Completing the square for a Coulomb potential with a 1/r⁶ core in three dimensions

(a) A particle in three dimensions has H = −∇² + V with V = 1/(2r⁶) − 8/r (ħ²/2m = 1). E₀ is its lowest energy with angular momentum ℓ = 2. Bound E₀ from below by factorizing H, and from above by a trial state.
(b) As in (a), with V = 1/(2r⁶) − 12/r.
(c) As in (a), with V = 1/(2r⁶) − 60/r.

Bounds are rounded outwards (lower ones down, upper ones up). Gaps, and the percentages by which bounds miss, come from the rounded numbers as printed.

(a) Writing ψ = r²Yf(r), with Y a spherical harmonic, makes f a radial function in 7 dimensions, with ∇²f = f″ + 6f′/r and weight r⁶.

For real W(r), integrating ‖f′ + Wf‖² by parts gives H = A†A + U, with A = d/dr + W and U = V + div W − W², where div W = W′ + 6W/r (it is enough to treat f that vanish near r = 0). As A†A ≥ 0, E₀ ≥ inf U, and a number lies under U if the difference can be written with no negative term.

With W = a, U = −a² + (6a − 8)/r + 1/(2r⁶), and inf U is largest near a = 1.32. For W = 4/3,
  div W = 8/r and W² = 16/9
  U = 1/(2r⁶) − 16/9
  r⁶(U + 16/9) = 1/2 ≥ 0
so E₀ ≥ −16/9 > −1.7778.

With W = b + a/r³, U = −b² + (6b − 8)/r − 2ab/r³ + 3a/r⁴ + (1/2 − a²)/r⁶, and inf U is largest near a = −0.414 and b = 1.30. For W = 13/10 − 41/(100r³),
  div W = 39/(5r) − 123/(100r⁴) and W² = 169/100 − 533/(500r³) + 1681/(10000r⁶)
  U = −169/100 − 1/(5r) + 533/(500r³) − 123/(100r⁴) + 3319/(10000r⁶)
  r⁶(U + 693/400) = 17r⁶/400 − r⁵/5 + 533r³/500 − 123r²/100 + 3319/10000 = (r − 1)²[r(r − 8/3)²(17r/400 + 67/600) + (1/48)(r − 19/5)² + 7r/27000 + 7793/624000] + (49/41600)(r − 139/35)² ≥ 0
so E₀ ≥ −693/400 = −1.7325.

Upper bound. The mean energy of any trial state is at least E₀. Take f = φ = r^(7/6) e^(−5r/3), so that f′/φ = 7/(6r) − 5/3. Averaging over the normalized φ², ⟨rⁿ⁺¹⟩/⟨rⁿ⟩ = (3n + 28)/10, so ⟨1/r⁶⟩ = 125/2717, ⟨1/r²⟩ = 2/11 and ⟨1/r⟩ = 2/5. Then
  kinetic = ⟨25/9 − 35/(9r) + 49/(36r²)⟩ = 25/9 − 14/9 + 49/198 = 97/66
  potential = ⟨−8/r + 1/(2r⁶)⟩ = −16/5 + 125/5434 = −86319/27170
and E₀ ≤ 97/66 − 86319/27170 < −1.7072.

So −1.7325 ≤ E₀ ≤ −1.7072, a gap of 1.5% of the binding energy. Numerically (uncertified) E₀ ≈ −1.72561. On the same scale the lower bounds −1.7778 and −1.7325 miss it by 3.0% and 0.40%, and the upper by 1.1%. In the numerical state, and for the last W, ⟨A†A⟩ makes up 6% of E₀ + 693/400 and ⟨U + 693/400⟩ the other 94%.

(b) With W = a, U = −a² + (6a − 12)/r + 1/(2r⁶), and inf U is largest near a = 1.94. For W = 19/10,
  div W = 57/(5r) and W² = 361/100
  U = −361/100 − 3/(5r) + 1/(2r⁶)
  r⁶(U + 797/200) = 3r⁶/8 − 3r⁵/5 + 1/2 = (r − 4/3)²(3r⁴/8 + 2r³/5 + 2r²/5 + 16r/45 + 32/135) + 191/2430 ≥ 0
so E₀ ≥ −797/200 > −3.99.

Upper bound. Take f = φ = r^(6/5) e^(−12r/5), so that f′/φ = 6/(5r) − 12/5. Averaging over the normalized φ², ⟨rⁿ⁺¹⟩/⟨rⁿ⟩ = (5n + 47)/24, so ⟨1/r⁶⟩ = 18432/48433, ⟨1/r²⟩ = 96/259 and ⟨1/r⟩ = 4/7. Then
  kinetic = ⟨144/25 − 144/(25r) + 36/(25r²)⟩ = 144/25 − 576/175 + 3456/6475 = 3888/1295
  potential = ⟨−12/r + 1/(2r⁶)⟩ = −48/7 + 9216/48433 = −46128/6919
and E₀ ≤ 3888/1295 − 46128/6919 < −3.66.

So −3.99 ≤ E₀ ≤ −3.66, a gap of 8.9% of the binding energy. Numerically (uncertified) E₀ ≈ −3.712. On the same scale the lower bound misses it by 7.5%, and the upper by 1.4%. In the numerical state, ⟨A†A⟩ makes up 37% of E₀ + 797/200 and ⟨U + 797/200⟩ the other 63%.

(c) With W = a, U = −a² + (6a − 60)/r + 1/(2r⁶), and inf U is largest near a = 4.79. For W = 5,
  div W = 30/r and W² = 25
  U = −25 − 30/r + 1/(2r⁶)
  r⁶(U + 65) = 40r⁶ − 30r⁵ + 1/2 = (r − 5/8)²(40r⁴ + 20r³ + 75r²/8 + 125r/32 + 625/512) + 759/32768 ≥ 0
so E₀ ≥ −65.

With W = b + a/r², U = −b² + (6b − 60)/r − 2ab/r² + 4a/r³ − a²/r⁴ + 1/(2r⁶), and inf U is largest near a = −1.50 and b = 7.10. For W = 85/12 − 3/(2r²),
  div W = 85/(2r) − 6/r³ and W² = 7225/144 − 85/(4r²) + 9/(4r⁴)
  U = −7225/144 − 35/(2r) + 85/(4r²) − 6/r³ − 9/(4r⁴) + 1/(2r⁶)
  r⁶(U + 23675/432) = 125r⁶/27 − 35r⁵/2 + 85r⁴/4 − 6r³ − 9r²/4 + 1/2 = (r − 3/5)²[(r − 3/2)²(125r²/27 + 35r/18 + 46/75) + 4r²/75 + 413r/200] + 2/625 ≥ 0
so E₀ ≥ −23675/432 > −54.81.

Upper bound. Take f = φ = r⁶ e^(−12r), so that f′/φ = 6/r − 12. Averaging over the normalized φ², ⟨rⁿ⁺¹⟩/⟨rⁿ⟩ = (n + 19)/24, so ⟨1/r⁶⟩ = 110592/7735, ⟨1/r²⟩ = 32/17 and ⟨1/r⟩ = 4/3. Then
  kinetic = ⟨144 − 144/r + 36/r²⟩ = 144 − 192 + 1152/17 = 336/17
  potential = ⟨−60/r + 1/(2r⁶)⟩ = −80 + 55296/7735 = −563504/7735
and E₀ ≤ 336/17 − 563504/7735 < −53.08.

So −54.81 ≤ E₀ ≤ −53.08, a gap of 4.6% of the height above the bottom of the well (37.6). Numerically (uncertified) E₀ ≈ −53.465. On the same scale the lower bounds −65.00 and −54.81 miss it by 31% and 3.6%, and the upper by 1.0%. In the numerical state, and for the last W, ⟨A†A⟩ makes up 19% of E₀ + 23675/432 and ⟨U + 23675/432⟩ the other 81%.